Raising a lower bound one three-body moment at a time: 4 electrons in 6 orbitals of TiH⁺

TiH⁺. It lies along z. Bond lengths in Å: Ti–H 1.73. We keep 4 electrons in 6 localized ROHF/def2-TZVP orbitals of the triplet, and freeze the other 18. Filled in the mean field: 1 = σ(Ti–H). Half filled: 2 = dx²−y²(Ti), 3 = dyz(Ti). Empty: 4 = sd(Ti), 5 = dxz(Ti), 6 = σ*(Ti–H).

Let a_p and b_p remove an up and a down electron from orbital p, and E_pq = a_p†a_q + b_p†b_q. Then H = Σ h_pq E_pq + ½ Σ (pq|rs) (E_pq E_rs − δ_qr E_ps) is defined by these rounded integrals, with h_pq = h_qp and (pq|rs) = (qp|rs) = (rs|pq). Any others are set to zero. That can drop small repulsion integrals. With that and the rounding, this H is only a model of the active space. Energies are in millihartree.
h11 = −1767, h22 = −1897, h33 = −1925, h44 = −1689, h55 = −1901, h66 = −1412, h12 = 51, h14 = 149, h16 = −9, h24 = 25, h26 = 27, h46 = 257
(11|11) = 513, (11|22) = 324, (11|33) = 341, (11|44) = 301, (11|55) = 341, (11|66) = 355, (22|22) = 665, (22|33) = 610, (22|44) = 495, (22|55) = 608, (22|66) = 390, (33|33) = 672, (33|44) = 514, (33|55) = 602, (33|66) = 406, (44|44) = 445, (44|55) = 487, (44|66) = 348, (55|55) = 632, (55|66) = 396, (66|66) = 353
(12|12) = 5, (13|13) = 8, (14|14) = 15, (15|15) = 10, (16|16) = 87, (23|23) = 29, (24|24) = 23, (25|25) = 21, (26|26) = 12, (34|34) = 12, (35|35) = 25, (36|36) = 10, (45|45) = 14, (46|46) = 56, (56|56) = 12
(11|12) = −2, (11|14) = −35, (11|16) = −108, (11|26) = −12, (11|46) = −40, (22|12) = −25, (22|14) = −54, (22|16) = 61, (22|24) = −16, (22|26) = −17, (22|46) = −126, (33|12) = −25, (33|14) = −62, (33|16) = 61, (33|24) = −23, (33|26) = −17, (33|46) = −141, (44|12) = −17, (44|14) = −44, (44|16) = 46, (44|24) = −17, (44|26) = −11, (44|46) = −101, (55|12) = −25, (55|14) = −59, (55|16) = 57, (55|24) = −3, (55|26) = −23, (55|46) = −129, (66|12) = −10, (66|14) = −37, (66|16) = −20, (66|24) = −4, (66|26) = −13, (66|46) = −65
(12|14) = 4, (12|16) = −7, (12|24) = −2, (12|26) = 6, (12|46) = 9, (13|23) = −6, (13|36) = 5, (14|16) = −2, (14|26) = 5, (14|46) = 25, (15|25) = 4, (15|45) = −3, (15|56) = 7, (16|24) = −2, (16|46) = −22, (23|36) = −5, (24|26) = −8, (24|46) = 5, (25|45) = −5, (25|56) = 5, (26|46) = 8, (34|36) = −3, (45|56) = −7

E₀ is the lowest energy of this finite-basis H for N↑ = 3 up and N↓ = 1 down electrons. Write u_p = a_p†a_p and d_p = b_p†b_p for the occupations. ⟨H⟩ is linear in the moments, the expectation values of normal-ordered products, which make up the reduced density matrices (RDMs). As H is real, we can take the state to be real, so that a product and its adjoint have the same moment. Minimizing ⟨H⟩ over all values of the moments that meet a chosen set of necessary conditions is a semidefinite program, and gives a lower bound (the variational 2-RDM method, or bootstrap).

The N-representability conditions that we impose are:
- Sum rules: ⟨(N↑ − 3)X⟩ = ⟨(N↓ − 1)X⟩ = 0, where X is 1, a_p†a_q or b_p†b_q.
- Products of occupations have the moments of some probability distribution over determinants. Any other moment has the box bounds ±0.5.
- The square O†O has ⟨O†O⟩ ≥ 0 for every real combination O of the operators in a chosen basis, so that their moment matrix ⟨A†B⟩ is positive semidefinite. It has a block for each way of changing N↑ and N↓: a†a (with b†b and 1), a†b, b†a, aa, ba, bb, a†a†, a†b†, b†b†, a, b, a† and b†. Complete blocks give the P (pair), Q (hole pair) and G (particle–hole) conditions.

This H is small enough to diagonalize, so we do that first. To make a trial state, we take the main kets of the exact lowest state, and optimize and round their amplitudes. This trial state, which we don't normalize, gives an upper bound. In its kets, pq creates the singlet pair a_p†b_q† + a_q†b_p†, pp creates a_p†b_p†, and a lone p creates a_p†.
ψ = 200|11 2 3⟩ − 23|66 2 3⟩ − 12|11 3 4⟩ + 6|12 3 6⟩ − 5|13 2 6⟩ + 5|14 3 6⟩ − 3|44 2 3⟩ + 3|55 1 3⟩ − 2|11 3 6⟩ − 2|46 2 3⟩ − 2|55 2 3⟩ + 2|66 3 4⟩
Its energy is U ≈ −4956.312, and its correlation energy, counted from its first ket, is 11.3. The orbitals hold 1.97, 0.99, 1.00, 0.01, 0.00 and 0.03 electrons. By the gap we mean U minus the lower bound, and by a gain or loss a rise or fall of the lower bound.

Let T be a product that moves one or two electrons, and let Π project on a pattern of occupations of some spin orbitals that T leaves alone, its spectators. The Cauchy–Schwarz inequality gives |⟨ΠT⟩| ≤ √(⟨ΠT†T⟩⟨ΠTT†⟩), which is the condition from a 2×2 moment matrix. For T = a1†a2, say, T†T = u2(1 − u1) and TT† = u1(1 − u2). So the right side has the probabilities of the determinants that ΠT acts on and leads to, and our distribution gives both. With one spectator for a T that moves two electrons, or two for a T that moves one, the left sides for all the patterns share a single new three-body moment z: the average of T times the spectators' occupations. Each confines z to an interval, and if the intervals don't meet, the minimizer is ruled out.

We start with these operators in the basis:
Complete blocks: a†a, a†b, b†a
The bound is then −4958.918.

At each step we add one three-body moment with its inequalities. A candidate's conflict is the highest lower end of its intervals minus the lowest upper end, which is never positive in a true state. We work it out for every new moment whose patterns can all occur. Where it is positive, we shortlist the moments with the largest conflicts, the best by a cheap score that uses ψ, and a few at random. We try each candidate by solving again, and keep the best. Those that we show or work through are picked afterwards: the winner, and a random sample of the others. Choices are made before rounding, and ties or very near ties are broken arbitrarily. Gains, losses and computed bounds follow from the rounded gaps, so a very small gain or loss shows as zero. Moments, matrix entries, weights and other diagnostics are each rounded from unrounded values, so they can disagree in the last digits, or show as zero when small. Numbers are computed in floating point unless they are called proved. Proved bounds are rounded outwards, and the windows between them come from the printed numbers, as do percentages. By the minimizer we mean the optimal moments, taken near their analytic centre if they aren't unique.

Step 1. The gap is 2.606. We try 16 candidates, and show 10.
The off-diagonal moments that lower the minimizer's energy most, relative to ψ, are ⟨u1b1†b6⟩ = 0.011 (0.000 in ψ; coefficient −216 in ⟨H⟩, counting every term with this moment), ⟨a1†b1†b6a6⟩ = −0.123 (−0.113 in ψ; coefficient 174 in ⟨H⟩), ⟨b1†b4⟩ = −0.006 (−0.001 in ψ; coefficient 298 in ⟨H⟩) and ⟨a1†b1†b4a4⟩ = −0.044 (−0.015 in ψ; coefficient 30 in ⟨H⟩).
The minimizer's likeliest determinants have these probabilities (and in ψ): u1u2u3d1 0.93 (0.98), u1u2u5d1 0.017 (0.0000), u1u4u5d1 0.0066 (0.0000), u1u2u4d1 0.0050 (0.0000), u4u5u6d6 0.0044 (0.0000), u2u3u6d6 0.0037 (0.013), u1u3u5d1 0.0036 (0.0000).
(a) Take T = a2†a4 and z = ⟨u3d1T⟩. The minimizer has ⟨T⟩ = 0.047 (0.061 in ψ; coefficient 50 in ⟨H⟩), ⟨u3T⟩ = 0.061 (0.06108 in ψ; coefficient −46 in ⟨H⟩) and ⟨d1T⟩ = 0.043 (0.060 in ψ; coefficient 0 in ⟨H⟩).
For u3 = 1 and d1 = 1, |z| ≤ √(0.00053 × 0.93) = 0.022.
For u3 = 1 and d1 = 0, |⟨u3T⟩ − z| ≤ √(0.0062 × 0.0045) = 0.005, so 0.056 ≤ z ≤ 0.066.
For u3 = 0 and d1 = 1, |⟨d1T⟩ − z| ≤ √(0.0070 × 0.017) = 0.011, so 0.032 ≤ z ≤ 0.054.
For u3 = 0 and d1 = 0, |⟨T⟩ − ⟨u3T⟩ − ⟨d1T⟩ + z| ≤ √(0.011 × 0.0023) = 0.005, so 0.052 ≤ z ≤ 0.062.
The conflict is 0.034, and adding z gains 0.024.
(b) Take T = a1†b1†b6a6 and z = ⟨u5T⟩. The minimizer has ⟨T⟩ = −0.123 (−0.113 in ψ; coefficient 174 in ⟨H⟩).
For u5 = 1, |z| ≤ √(0.0074 × 0.027) = 0.014.
For u5 = 0, |⟨T⟩ − z| ≤ √(0.00696 × 0.93) = 0.080, so −0.203 ≤ z ≤ −0.043.
The conflict is 0.029, and adding z gains 0.130.
Other candidates:
T | spectators | conflict | gain
a1†b1†b4a4 | u2 | 0.044 | 0.047
a1†b1†b4a4 | u3 | 0.044 | 0.049
a1†b1†b4a4 | u5 | 0.044 | 0.047
a1†b1†b6a6 | u3 | 0.035 | 0.217
a1†b1†b6a6 | u4 | 0.034 | 0.245
a2†b1†b5a5 | u1 | 0.057 | 0.125
a2†b1†b5a5 | u6 | 0.057 | 0.126
b2†b4 | u3, u4 | 0.0011 | 0.004
We keep T = a1†b1†b6a6 with spectator u4.

Step 2. The gap is 2.361. We try 15 candidates, and show 9.
(a) Take T = a2†a4 and z = ⟨u3d1T⟩. The minimizer has ⟨T⟩ = 0.053 (0.061 in ψ; coefficient 50 in ⟨H⟩), ⟨u3T⟩ = 0.064 (0.0611 in ψ; coefficient −46 in ⟨H⟩) and ⟨d1T⟩ = 0.049 (0.060 in ψ; coefficient 0 in ⟨H⟩).
For u3 = 1 and d1 = 1, |z| ≤ √(0.00051 × 0.93) = 0.022.
For u3 = 1 and d1 = 0, |⟨u3T⟩ − z| ≤ √(0.0061 × 0.0084) = 0.007, so 0.057 ≤ z ≤ 0.071.
For u3 = 0 and d1 = 1, |⟨d1T⟩ − z| ≤ √(0.0069 × 0.011) = 0.009, so 0.040 ≤ z ≤ 0.058.
For u3 = 0 and d1 = 0, |⟨T⟩ − ⟨u3T⟩ − ⟨d1T⟩ + z| ≤ √(0.0078 × 0.0043) = 0.006, so 0.054 ≤ z ≤ 0.066.
The conflict is 0.035, and adding z gains 0.016.
(b) Take T = a2†a6 and z = ⟨u4d1T⟩. The minimizer has ⟨T⟩ = 0.028 (0.010 in ψ; coefficient 54 in ⟨H⟩), ⟨u4T⟩ = −0.001 (−0.0001 in ψ; coefficient −32 in ⟨H⟩) and ⟨d1T⟩ = 0.027 (0.010 in ψ; coefficient −24 in ⟨H⟩).
For u4 = 1 and d1 = 1, |z| ≤ √(0.0017 × 0.0068) = 0.003.
For u4 = 1 and d1 = 0, |⟨u4T⟩ − z| ≤ √(0.0059 × 0.0010) = 0.002, so −0.003 ≤ z ≤ 0.001.
For u4 = 0 and d1 = 1, |⟨d1T⟩ − z| ≤ √(0 × 0.95) = 0.000, so 0.027 ≤ z ≤ 0.027.
For u4 = 0 and d1 = 0, |⟨T⟩ − ⟨u4T⟩ − ⟨d1T⟩ + z| ≤ √(0.0040 × 0.00085) = 0.002, so −0.004 ≤ z ≤ 0.000.
The conflict is 0.027, and adding z gains 0.014.
Other candidates:
T | spectators | conflict | gain
a1†a6 | u4, d1 | 0.054 | 0.140
a1†a6 | u4, d6 | 0.042 | 0.050
a2†b1†b5a5 | u1 | 0.054 | 0.105
a2†b1†b5a5 | u3 | 0.054 | 0.128
a2†b1†b5a5 | u6 | 0.054 | 0.105
a2†b3†b2a3 | u4 | 0.0031 | 0.072
a2†b6†b5a5 | u4 | 0.00094 | 0.002
We keep T = a1†a6 with spectators u4 and d1.

Step 3. The gap is 2.221. We try 15 candidates, and show 10.
Off the diagonal, the energy is lowered most by ⟨u1b1†b6⟩ = 0.010 (0.000 in ψ; coefficient −216 in ⟨H⟩), ⟨b1†b4⟩ = −0.006 (−0.001 in ψ; coefficient 298 in ⟨H⟩), ⟨a1†b1†b6a6⟩ = −0.121 (−0.113 in ψ; coefficient 174 in ⟨H⟩) and ⟨u3a4†a6⟩ = 0.0049 (0.0019 in ψ; coefficient −276 in ⟨H⟩).
Take T = a3†b3†b4a6 and z = ⟨u2T⟩. The minimizer has ⟨T⟩ = 0.00109 (0.0000 in ψ; coefficient −6 in ⟨H⟩).
For u2 = 1, |z| ≤ √(0.00013 × 0) = 0.00000.
For u2 = 0, |⟨T⟩ − z| ≤ √(0.0010 × 0) = 0.00000, so 0.00109 ≤ z ≤ 0.00109.
The conflict is 0.00109, and adding z gains 0.004.
Other candidates:
T | spectators | conflict | gain
a2†a4 | u3, d1 | 0.055 | 0.019
a2†a4 | u5, d1 | 0.054 | 0.023
a2†a6 | u1, u3 | 0.030 | 0.009
a2†a6 | u1, d1 | 0.029 | 0.055
a2†a6 | u4, u5 | 0.030 | 0.009
a2†a6 | u5, d1 | 0.027 | 0.012
a1†b1†b6a6 | u5 | 0.021 | 0.056
a2†b1†b5a5 | u3 | 0.058 | 0.141
a2†b1†b5a5 | u4 | 0.058 | 0.144
We keep T = a2†b1†b5a5 with spectator u4.

Step 4. The gap is 2.077. We try 18 candidates, and show 10.
The minimizer's likeliest determinants have these probabilities (and in ψ): u1u2u3d1 0.94 (0.98), u1u2u5d1 0.010 (0.0000), u1u4u5d1 0.0085 (0.0000), u2u3u6d6 0.0075 (0.013), u1u2u4d1 0.0060 (0.0000), u2u5u6d6 0.0041 (0.0000), u1u3u5d4 0.0040 (0.0000).
(a) Take T = a1†b1†b5a5 and z = ⟨u2T⟩. The minimizer has ⟨T⟩ = −0.030 (−0.010 in ψ; coefficient 20 in ⟨H⟩).
For u2 = 1, |z| ≤ √(0 × 0.94) = 0.000.
For u2 = 0, |⟨T⟩ − z| ≤ √(0 × 0) = 0.000, so −0.030 ≤ z ≤ −0.030.
The conflict is 0.030, and adding z gains 0.084.
(b) Take T = a1†b1†b5a5 and z = ⟨u3T⟩. The minimizer has ⟨T⟩ = −0.030 (−0.010 in ψ; coefficient 20 in ⟨H⟩).
For u3 = 1, |z| ≤ √(0 × 0.94) = 0.000.
For u3 = 0, |⟨T⟩ − z| ≤ √(0 × 0.0060) = 0.000, so −0.030 ≤ z ≤ −0.030.
The conflict is 0.030, and adding z gains 0.043.
Other candidates:
T | spectators | conflict | gain
a2†a4 | u3, d1 | 0.057 | 0.012
a2†a4 | u5, d1 | 0.056 | 0.015
a2†a6 | u1, d1 | 0.028 | 0.050
a1†a2†a6a4 | d1 | 0.031 | 0.054
b1†b6 | u1, u5 | 0.0080 | 0.003
a1†b1†b2a6 | u4 | 0.0051 | 0.002
a1†b1†b5a5 | u6 | 0.030 | 0.061
a2†b1†b4a6 | u1 | 0.033 | 0.028
We keep T = a1†b1†b5a5 with spectator u2.

Step 5. The gap is 1.993. We try 15 candidates, and show 11.
Take T = a1†b1†b4a4 and z = ⟨u2T⟩. The minimizer has ⟨T⟩ = −0.038 (−0.015 in ψ; coefficient 30 in ⟨H⟩).
For u2 = 1, |z| ≤ √(0 × 0.95) = 0.000.
For u2 = 0, |⟨T⟩ − z| ≤ √(0.0019 × 0.00019) = 0.001, so −0.039 ≤ z ≤ −0.037.
The conflict is 0.037, and adding z gains 0.012.
Other candidates:
T | spectators | conflict | gain
a2†a4 | u3, d1 | 0.038 | 0.012
a2†a4 | u5, d1 | 0.038 | 0.018
a2†a6 | u4, u5 | 0.027 | 0.006
b1†b4 | u4, u6 | 0.0013 | 0.001
a1†b1†b4a4 | u6 | 0.038 | 0.086
a1†b1†b6a6 | u2 | 0.011 | 0.023
a1†b1†b6a6 | u5 | 0.023 | 0.052
a2†b1†b4a6 | u1 | 0.034 | 0.036
a3†b3†b6a6 | u4 | 0.0034 | 0.026
a5†b6†b5a6 | u2 | 0.00033 | 0.002
We keep T = a1†b1†b4a4 with spectator u6.

Step 6. The gap is 1.907. We try 15 candidates, and show 8.
(a) Take T = a2†a6 and z = ⟨u1d1T⟩. The minimizer has ⟨T⟩ = 0.030 (0.010 in ψ; coefficient 54 in ⟨H⟩), ⟨u1T⟩ = 0.030 (0.010 in ψ; coefficient −10 in ⟨H⟩) and ⟨d1T⟩ = 0.029 (0.010 in ψ; coefficient −24 in ⟨H⟩).
For u1 = 1 and d1 = 1, |z| ≤ √(0.00000052 × 0.95) = 0.001.
For u1 = 1 and d1 = 0, |⟨u1T⟩ − z| ≤ √(0.0047 × 0.0016) = 0.003, so 0.027 ≤ z ≤ 0.033.
For u1 = 0 and d1 = 1, |⟨d1T⟩ − z| ≤ √(0.0012 × 0.00016) = 0.000, so 0.029 ≤ z ≤ 0.029.
For u1 = 0 and d1 = 0, |⟨T⟩ − ⟨u1T⟩ − ⟨d1T⟩ + z| ≤ √(0.0046 × 0.00061) = 0.002, so 0.027 ≤ z ≤ 0.031.
The conflict is 0.028, and adding z gains 0.053.
(b) Take T = a1†b1†b2a4 and z = ⟨u2T⟩. The minimizer has ⟨T⟩ = −0.0091 (0.000 in ψ; coefficient 8 in ⟨H⟩).
For u2 = 1, |z| ≤ √(0 × 0.95) = 0.0000.
For u2 = 0, |⟨T⟩ − z| ≤ √(0.00024 × 0.00037) = 0.0003, so −0.0094 ≤ z ≤ −0.0088.
The conflict is 0.0088, and adding z gains 0.006.
Other candidates:
T | spectators | conflict | gain
a2†a4 | u5, d1 | 0.024 | 0.013
a2†a6 | u1, u3 | 0.028 | 0.006
a1†b1†b6a6 | u2 | 0.011 | 0.020
a1†b1†b6a6 | u5 | 0.024 | 0.051
a2†b1†b4a6 | u1 | 0.034 | 0.016
a3†b3†b6a6 | u5 | 0.0034 | 0.027
We keep T = a2†a6 with spectators u1 and d1.

Step 7. The gap is 1.854. We try 15 candidates, and show 7.
The minimizer's likeliest determinants have these probabilities (and in ψ): u1u2u3d1 0.94 (0.98), u1u2u4d1 0.011 (0.0000), u1u4u5d1 0.0081 (0.0000), u1u2u5d1 0.0078 (0.0000), u2u3u6d6 0.0076 (0.013), u1u3u5d4 0.0037 (0.0000), u2u5u6d6 0.0036 (0.0000).
(a) Take T = a1†b1†b6a6 and z = ⟨u5T⟩. The minimizer has ⟨T⟩ = −0.120 (−0.113 in ψ; coefficient 174 in ⟨H⟩).
For u5 = 1, |z| ≤ √(0.0076 × 0.016) = 0.011.
For u5 = 0, |⟨T⟩ − z| ≤ √(0.00756 × 0.95) = 0.085, so −0.205 ≤ z ≤ −0.035.
The conflict is 0.024, and adding z gains 0.053.
(b) Take T = a2†b1†b5a5 and z = ⟨u6T⟩. The minimizer has ⟨T⟩ = −0.027 (−0.015 in ψ; coefficient 8 in ⟨H⟩).
For u6 = 1, |z| ≤ √(0.00076 × 0.0028) = 0.001.
For u6 = 0, |⟨T⟩ − z| ≤ √(0 × 0.95) = 0.000, so −0.027 ≤ z ≤ −0.027.
The conflict is 0.026, and adding z gains 0.006.
Other candidates:
T | spectators | conflict | gain
a2†a6 | u4, u5 | 0.016 | 0.002
b1†b2 | u3, u6 | 0.0025 | 0.001
a1†b1†b5a5 | u6 | 0.023 | 0.026
a2†b1†b4a6 | u1 | 0.033 | 0.017
a2†b4†b2a4 | u1 | 0.0016 | 0.008
We keep T = a1†b1†b6a6 with spectator u5.

Step 8. The gap is 1.801. We try 15 candidates, and show 10.
(a) Take T = a1†b1†b5a5 and z = ⟨u6T⟩. The minimizer has ⟨T⟩ = −0.023 (−0.010 in ψ; coefficient 20 in ⟨H⟩).
For u6 = 1, |z| ≤ √(0.00058 × 0) = 0.000.
For u6 = 0, |⟨T⟩ − z| ≤ √(0 × 0.94) = 0.000, so −0.023 ≤ z ≤ −0.023.
The conflict is 0.023, and adding z gains 0.028.
(b) Take T = a2†b2†b3a3 and z = ⟨u4T⟩. The minimizer has ⟨T⟩ = −0.0025 (0.0000 in ψ; coefficient 58 in ⟨H⟩).
For u4 = 1, |z| ≤ √(0 × 0) = 0.0000.
For u4 = 0, |⟨T⟩ − z| ≤ √(0 × 0) = 0.0000, so −0.0025 ≤ z ≤ −0.0025.
The conflict is 0.0025, and adding z gains 0.050.
Other candidates:
T | spectators | conflict | gain
a1†a6 | u2, d1 | 0.025 | 0.008
a2†a4 | u3, d1 | 0.024 | 0.016
a2†a4 | u5, d1 | 0.025 | 0.020
a2†a6 | u4, u5 | 0.017 | 0.002
a2†b1†b4a6 | u4 | 0.031 | 0.016
a2†b1†b5a5 | u6 | 0.026 | 0.005
a3†b1†b3a6 | u2 | 0.029 | 0.026
a3†b1†b3a6 | u4 | 0.029 | 0.030
We keep T = a2†b2†b3a3 with spectator u4.

Step 9. The gap is 1.751. We try 15 candidates, and show 8.
(a) Take T = a1†b1†b5a5 and z = ⟨u6T⟩. The minimizer has ⟨T⟩ = −0.023 (−0.010 in ψ; coefficient 20 in ⟨H⟩).
For u6 = 1, |z| ≤ √(0.00058 × 0) = 0.000.
For u6 = 0, |⟨T⟩ − z| ≤ √(0 × 0.95) = 0.000, so −0.023 ≤ z ≤ −0.023.
The conflict is 0.023, and adding z gains 0.028.
(b) Take T = a2†b4†b6a6 and z = ⟨u4T⟩. The minimizer has ⟨T⟩ = 0.00124 (−0.0001 in ψ; coefficient 16 in ⟨H⟩).
For u4 = 1, |z| ≤ √(0.00078 × 0.000129) = 0.00032.
For u4 = 0, |⟨T⟩ − z| ≤ √(0.000285 × 0.00076) = 0.00047, so 0.00077 ≤ z ≤ 0.00171.
The conflict is 0.00045, and adding z gains 0.001.
Other candidates:
T | spectators | conflict | gain
a2†a4 | u3, d1 | 0.027 | 0.015
a2†a4 | u5, d1 | 0.027 | 0.015
a1†b1†b4a4 | u2 | 0.023 | 0.009
a2†b1†b4a6 | u1 | 0.033 | 0.018
a2†b1†b5a5 | u3 | 0.025 | 0.005
a1†b6†b4a4 | u3 | 0.0021 | 0.045
We keep T = a1†b6†b4a4 with spectator u3.

Step 10. The gap is 1.706. We try 15 candidates, and show 10.
The minimizer's likeliest determinants have these probabilities (and in ψ): u1u2u3d1 0.94 (0.98), u2u3u6d6 0.014 (0.013), u1u2u5d1 0.0081 (0.0000), u1u2u4d1 0.0067 (0.0000), u1u4u5d1 0.0062 (0.0000), u1u3u5d4 0.0028 (0.0000), u1u2u4d3 0.0018 (0.0000).
(a) Take T = a1†b1†b4a4 and z = ⟨u5T⟩. The minimizer has ⟨T⟩ = −0.035 (−0.015 in ψ; coefficient 30 in ⟨H⟩).
For u5 = 1, |z| ≤ √(0.0015 × 0.0084) = 0.004.
For u5 = 0, |⟨T⟩ − z| ≤ √(0.00011 × 0.94) = 0.010, so −0.045 ≤ z ≤ −0.025.
The conflict is 0.021, and adding z gains 0.009.
(b) Take T = a4†b5†b6a5 and z = ⟨u2T⟩. The minimizer has ⟨T⟩ = 0.00125 (0.0000 in ψ; coefficient −14 in ⟨H⟩).
For u2 = 1, |z| ≤ √(0.000057 × 0.000000000008) = 0.00000.
For u2 = 0, |⟨T⟩ − z| ≤ √(0.000260 × 0.00219) = 0.00075, so 0.00050 ≤ z ≤ 0.00200.
The conflict is 0.00050, and adding z gains 0.001.
Other candidates:
T | spectators | conflict | gain
a2†a4 | u5, d1 | 0.022 | 0.014
a1†b1†b5a5 | u3 | 0.021 | 0.035
a2†b1†b4a6 | u1 | 0.034 | 0.016
a2†b1†b4a6 | u3 | 0.032 | 0.018
a2†b1†b4a6 | u5 | 0.033 | 0.018
a2†b1†b5a5 | u6 | 0.025 | 0.004
a2†b4†b5a5 | u6 | 0.00070 | 0.001
a3†b5†b3a5 | u2 | 0.0011 | 0.014
We keep T = a1†b1†b5a5 with spectator u3.

Step 11. The gap is 1.671. We try 15 candidates, and show 9.
Off the diagonal, the energy is lowered most by ⟨u1b1†b6⟩ = 0.007 (0.000 in ψ; coefficient −216 in ⟨H⟩), ⟨a4†a6⟩ = −0.0010 (0.0019 in ψ; coefficient 514 in ⟨H⟩), ⟨a1†b1†b6a6⟩ = −0.119 (−0.113 in ψ; coefficient 174 in ⟨H⟩) and ⟨b1†b4⟩ = −0.0036 (−0.0008 in ψ; coefficient 298 in ⟨H⟩).
(a) Take T = a1†b1†b4a6 and z = ⟨u2T⟩. The minimizer has ⟨T⟩ = −0.0070 (−0.0098 in ψ; coefficient −4 in ⟨H⟩).
For u2 = 1, |z| ≤ √(0 × 0.96) = 0.0000.
For u2 = 0, |⟨T⟩ − z| ≤ √(0.00033 × 0.0076) = 0.0016, so −0.0086 ≤ z ≤ −0.0054.
The conflict is 0.0054, and adding z gains 0.000.
(b) Take T = a3†b1†b3a6 and z = ⟨u2T⟩. The minimizer has ⟨T⟩ = −0.0364 (−0.024 in ψ; coefficient 10 in ⟨H⟩).
For u2 = 1, |z| ≤ √(0.000298 × 0.941) = 0.0167.
For u2 = 0, |⟨T⟩ − z| ≤ √(0.00060 × 0.0018) = 0.0010, so −0.0374 ≤ z ≤ −0.0354.
The conflict is 0.0187, and adding z gains 0.013.
Other candidates:
T | spectators | conflict | gain
b1†b2 | u4, u6 | 0.0015 | 0.000
a1†b1†b4a4 | u2 | 0.035 | 0.013
a1†b1†b4a4 | u5 | 0.032 | 0.010
a2†b1†b4a6 | u1 | 0.034 | 0.014
a2†b1†b4a6 | u5 | 0.033 | 0.018
a2†b1†b5a5 | u6 | 0.022 | 0.011
a3†b1†b3a6 | u4 | 0.019 | 0.016
We keep T = a2†b1†b4a6 with spectator u5.

Step 12. The gap is 1.653. We try 15 candidates, and show 11.
(a) Take T = a1†b1†b4a4 and z = ⟨u2T⟩. The minimizer has ⟨T⟩ = −0.036 (−0.015 in ψ; coefficient 30 in ⟨H⟩).
For u2 = 1, |z| ≤ √(0 × 0.95) = 0.000.
For u2 = 0, |⟨T⟩ − z| ≤ √(0.0017 × 0.00031) = 0.001, so −0.037 ≤ z ≤ −0.035.
The conflict is 0.035, and adding z gains 0.022.
(b) Take T = a1†b1†b4a4 and z = ⟨u5T⟩. The minimizer has ⟨T⟩ = −0.0360 (−0.015 in ψ; coefficient 30 in ⟨H⟩).
For u5 = 1, |z| ≤ √(0.00134 × 0.0092) = 0.0035.
For u5 = 0, |⟨T⟩ − z| ≤ √(0.000317 × 0.940) = 0.0173, so −0.0533 ≤ z ≤ −0.0187.
The conflict is 0.0152, and adding z gains 0.014.
Other candidates:
T | spectators | conflict | gain
a1†a6 | u2, d6 | 0.017 | 0.007
a1†a6 | u5, d1 | 0.023 | 0.010
a2†a4 | u3, d1 | 0.029 | 0.018
a2†a4 | u5, d1 | 0.029 | 0.019
a2†b1†b2a6 | u3 | 0.020 | 0.011
a3†b1†b3a6 | u2 | 0.019 | 0.016
a3†b1†b3a6 | u4 | 0.019 | 0.018
a2†b2†b4a4 | u5 | 0.0010 | 0.012
a1†b4†b1a2 | u3 | 0.00084 | 0.003
We keep T = a1†b1†b4a4 with spectator u2.

Step 13. The gap is 1.631. We try 15 candidates, and show 10.
The minimizer's likeliest determinants have these probabilities (and in ψ): u1u2u3d1 0.94 (0.98), u2u3u6d6 0.014 (0.013), u1u2u4d1 0.0088 (0.0000), u1u2u5d1 0.0088 (0.0000), u1u4u5d1 0.0066 (0.0000), u1u3u5d4 0.0027 (0.0000), u3u5u6d1 0.0023 (0.0000).
(a) Take T = a3†b1†b3a6 and z = ⟨u2T⟩. The minimizer has ⟨T⟩ = −0.0367 (−0.024 in ψ; coefficient 10 in ⟨H⟩).
For u2 = 1, |z| ≤ √(0.000331 × 0.940) = 0.0176.
For u2 = 0, |⟨T⟩ − z| ≤ √(0.00035 × 0.0012) = 0.0006, so −0.0373 ≤ z ≤ −0.0361.
The conflict is 0.0185, and adding z gains 0.015.
(b) Take T = a2†b2†b5a5 and z = ⟨u4T⟩. The minimizer has ⟨T⟩ = −0.0027 (0.0000 in ψ; coefficient 42 in ⟨H⟩).
For u4 = 1, |z| ≤ √(0.000026 × 0) = 0.0000.
For u4 = 0, |⟨T⟩ − z| ≤ √(0.00083 × 0) = 0.0000, so −0.0027 ≤ z ≤ −0.0027.
The conflict is 0.0027, and adding z gains 0.066.
Other candidates:
T | spectators | conflict | gain
a1†a6 | u2, d1 | 0.028 | 0.013
a1†a6 | u2, d6 | 0.023 | 0.010
a1†a6 | u5, d1 | 0.027 | 0.010
a1†a6 | u5, d6 | 0.017 | 0.005
a2†b1†b2a6 | u4 | 0.014 | 0.016
a3†b1†b3a6 | u4 | 0.018 | 0.017
a1†b3†b1a3 | u6 | 0.00042 | 0.001
a2†b5†b2a5 | u3 | 0.0021 | 0.049
We keep T = a2†b2†b5a5 with spectator u4.

With 13 three-body moments, the bound is −4957.877 and the gap is 1.565. We stop here to keep the program small. This is what each of the earlier moments is now worth:
T | spectators | gain when added | loss if removed now
a1†b1†b6a6 | u4 | 0.245 | 0.230
a1†a6 | u4, d1 | 0.140 | 0.095
a2†b1†b5a5 | u4 | 0.144 | 0.173
a1†b1†b5a5 | u2 | 0.084 | 0.101
a1†b1†b4a4 | u6 | 0.086 | 0.090
a2†a6 | u1, d1 | 0.053 | 0.073
a1†b1†b6a6 | u5 | 0.053 | 0.041
a2†b2†b3a3 | u4 | 0.050 | 0.057
a1†b6†b4a4 | u3 | 0.045 | 0.053
a1†b1†b5a5 | u3 | 0.035 | 0.035
a2†b1†b4a6 | u5 | 0.018 | 0.025
a1†b1†b4a4 | u2 | 0.022 | 0.025
For comparison, complete P, Q and G conditions with our distribution over determinants but none of these inequalities would leave a gap of 0.774. Adding the T1 and T2 conditions as well, ⟨O†O + OO†⟩ ≥ 0 for every cubic O, would leave 0.110.

The sum-of-squares certificate for the conditions that we chose, rounded to rational numbers and verified in exact arithmetic, proves E₀ ≥ −4957.878.

With the trial state, we have proved −4957.878 ≤ E₀ ≤ −4956.312, a window of 1.566, or 14% of ψ's correlation energy. Our earlier diagonalization gave E₀ ≈ −4956.423, so the lower bound is off by 1.455 and the upper by 0.111.